The transverse-field Ising model on a Möbius ladder with 8 rungs, at Γ = 1

With Pauli matrices on 16 sites, H = C − Γ Σ Xᵢ and C = Σ J ZᵢZⱼ over 24 bonds:
J = −1 on the path 1–2–…–16, 1–9, 1–16, 2–10, 3–11, 4–12, 5–13, 6–14, 7–15, 8–16
Bound the lowest energy E₀.

Bounds are rounded outwards (lower ones down, upper ones up), and the values g(b) are rounded down before they are summed. Errors come from the printed bounds.

C is least, −24, in 2 configurations, such as all up. So −24 − 16×1 = −40 ≤ E₀ ≤ −24. Give each site half of its bonds' energy, of size at most ½Σ|J|. Xᵢ anticommutes with that, so E₀ ≥ −16×√(1² + 1.5²) ≥ −28.845.

No off-diagonal element is positive, so E₀ ≥ min Hψ/ψ over configurations, for any ψ > 0 (Barta). Take ψ = r^(C/2) with r = 0.658. If flipping site i raises C by 2bᵢ, then Hψ/ψ = Σ g(bᵢ) with g(b) = −b/2 − 0.658ᵇ, which is at least −1.785 at b = 3, −1.158 at 1, −1.02 at −1, −2.011 at −3. The worst configuration at 8 of the 21 values of C:
C | configurations | down spins of the worst | Hψ/ψ
−24 | 2 | {} | 16g(3) ≥ −28.56
−18 | 32 | {1} | 12g(3) + 3g(1) + g(−3) ≥ −26.905
−16 | 88 | {1,2} | 10g(3) + 4g(1) + 2g(−1) ≥ −24.522
−6 | 4928 | {1,3,10} | 8g(3) + 2g(1) + 2g(−1) + 4g(−3) ≥ −26.68
0 | 11,256 | {1,3,8,10} | 6g(3) + 2g(1) + 2g(−1) + 6g(−3) ≥ −27.132
8 | 2562 | {1,3,5,6,10,12} | 2g(3) + 3g(1) + 4g(−1) + 7g(−3) ≥ −25.201
18 | 32 | {1,3,5,7,10,12,14} | 2g(1) + 2g(−1) + 12g(−3) ≥ −28.488
20 | 16 | {1,3,5,7,8,10,12,14} | 4g(−1) + 12g(−3) ≥ −28.212
The other 13 values of C give at least −28.036, so Barta's bound is E₀ ≥ −28.56.

The eigenvector certifies −26.70584 ≤ E₀ ≤ −26.70583. It has mean X ≈ 0.34, and weight ≈ 0.62 on the 2 minima of C. Optimized Barta and Rayleigh bounds, with sizes counted after symmetry, and errors from that upper end relative to the 2.70583 that it gains below −24:
  log ψ ∝ C (1 parameter, 0.1 s): −28.551 (68%) and −25.845 (32%)
  a weight per bond (2 parameters, 0.1 s): −28.526 (67%) and −25.887 (30%)
  + ZᵢZⱼ at distance 2 (4 parameters, 0.2 s): −27.097 (14%) and −26.504 (7.5%)
  + all ZᵢZⱼ (8 parameters, 0.2 s): −26.935 (8.5%) and −26.634 (2.7%)
  + any function of each bᵢ (9 parameters, 0.3 s): −26.791 (3.1%) and −26.671 (1.3%)
Minimizing ⟨H⟩ subject only to ⟨O†O⟩ ≥ 0 needs no enumeration. It gives −27.078 (14%; 25 moments) with O spanned by 1 and single Paulis, −27.078 (14%; 49 moments) with bond ZZ too and −26.734 (1.0%; 289 moments, 1 s) with all bond strings.

The two simple lower bounds at other fields, each retuned:
Γ | anticommutation ≥ | r | Barta ≥ | E₀ ≤
0.25 | −24.34 | 0.42 | −24.30 | −24.16
3 | −53.67 | 0.8478 | −53.25 | −50.15
10 | −161.79 | 0.951 | −161.62 | −160.60